The critical coupling of a confined well on the line

(a) A particle on the line is kept in |x| < 1, with ∂ψ/∂n = −2ψ at |x| = 1. It has H = p² − λv, with ħ = 1 and v = (1 − |x|)². Enclose the coupling λ₁ above which it has a negative level.
(b) Enclose the coupling λ₁ above which it has a negative level among odd states. The rest is as in (a).

Bounds are rounded outwards (lower ones down, upper ones up), and β is rounded up. Gaps and percentages come from the rounded numbers as printed.

(a) The lowest state f is even, so work on 0 < x < 1. The wall sets f′(1) = −2f(1). Let G invert f ↦ −f″; here Gxⁿ = ((n + 4)/2 − xⁿ⁺²)/((n + 1)(n + 2)). Then 1/λ₁ is the top eigenvalue of the positive Birman–Schwinger operator K = Gv. The trace of K is (Gv)(0) = 1 − 5/6 + 1/4 = 5/12, so λ₁ ≥ 12/5 = 2.4.

For f > 0 and g = Kf, −g″ = vf, so Barta's inequality and the Rayleigh quotient of g give inf f/g ≤ λ₁ ≤ ∫vfg/∫vg². Integrals use ∫xⁿ = 1/(n + 1) with the weight.

With f = 1, vf = 1 − 2x + x² and g = (1/12)h, where h = 5 − 6x² + 4x³ − x⁴.
  (5 − 6x² + 4x³ − x⁴)(f/g − 12/5) = 72x²/5 − 48x³/5 + 12x⁴/5 = (12/5)x²(x − 2)² + 24x²/5 ≥ 0
  ∫vfh = 5 − 5 − 1/3 + 4 − 3 + 1 − 1/7 = 32/21
  ∫vh² = 25 − 25 − 35/3 + 40 − 114/5 − 10 + 150/7 − 14 + 5 − 1 + 1/11 = 8146/1155
So λ₁ ≥ 12/5 = 2.4 and λ₁ ≤ 12·(32/21)/(8146/1155) = 10560/4073 < 2.59269.

By the trace, K's other eigenvalues are at most 5/12 − 4073/10560 ≤ 0.031 = β. This f has ∫vf² = 1 − 1 + 1/3 = 1/3, and Temple's inequality for K gives λ₁ ≥ (∫vfg − β∫vf²)/(∫vg² − β∫vfg) = (8/63 − 0.031·(1/3))/(4073/83160 − 0.031·(8/63)) > 2.58985.

So 2.58985 ≤ λ₁ ≤ 2.59269, a gap of 0.11% of λ₁ itself. Numerically (uncertified) λ₁ ≈ 2.591508. On the same scale the lower bounds 2.40000, 2.40000 and 2.58985 miss it by 7.4%, 7.4% and 0.064%, and the upper by 0.046%.

(b) Writing ψ = xf(|x|) makes f a radial function in 3 dimensions, with ∇²f = f″ + 2f′/x and weight x². Below, x stands for |x|. The wall sets f′(1) = −3f(1). Let G invert f ↦ −∇²f; here Gxⁿ = ((n + 5)/3 − xⁿ⁺²)/((n + 2)(n + 3)). The trace of K is (Gv)(0) = 5/18 − 1/3 + 7/60 = 11/180, so λ₁ ≥ 180/11 > 16.36.

For f > 0 and g = Kf, −∇²g = vf, so Barta's inequality and the Rayleigh quotient of g give inf f/g ≤ λ₁ ≤ ∫vfg/∫vg². Integrals use ∫xⁿ = 1/(n + 3) with the weight.

With f = 1, vf = 1 − 2x + x² and g = (1/180)h, where h = 11 − 30x² + 30x³ − 9x⁴.
  (11 − 30x² + 30x³ − 9x⁴)(f/g − 49/3) = 1/3 + 490x² − 490x³ + 147x⁴ = 147x²(x − 5/3)² + 1/3 + 245x²/3 ≥ 0
  ∫vfh = 11/3 − 11/2 − 19/5 + 15 − 99/7 + 6 − 1 = 47/210
  ∫vh² = 121/3 − 121/2 − 539/5 + 330 − 1278/7 − 318 + 638 − 522 + 2601/11 − 117/2 + 81/13 = 24733/15015
So λ₁ ≥ 49/3 > 16.33 and λ₁ ≤ 180·(47/210)/(24733/15015) < 24.46.

By the trace, K's other eigenvalues are at most 11/180 − 24733/604890 ≤ 0.021 = β. This f has ∫vf² = 1/3 − 1/2 + 1/5 = 1/30, and Temple's inequality for K gives λ₁ ≥ (∫vfg − β∫vf²)/(∫vg² − β∫vfg) = (47/37800 − 0.021·(1/30))/(24733/486486000 − 0.021·(47/37800)) > 21.97.

So 21.97 ≤ λ₁ ≤ 24.46, a gap of 10% of λ₁ itself. Numerically (uncertified) λ₁ ≈ 24.041. On the same scale the lower bounds 16.36, 16.33 and 21.97 miss it by 32%, 32% and 8.6%, and the upper by 1.7%.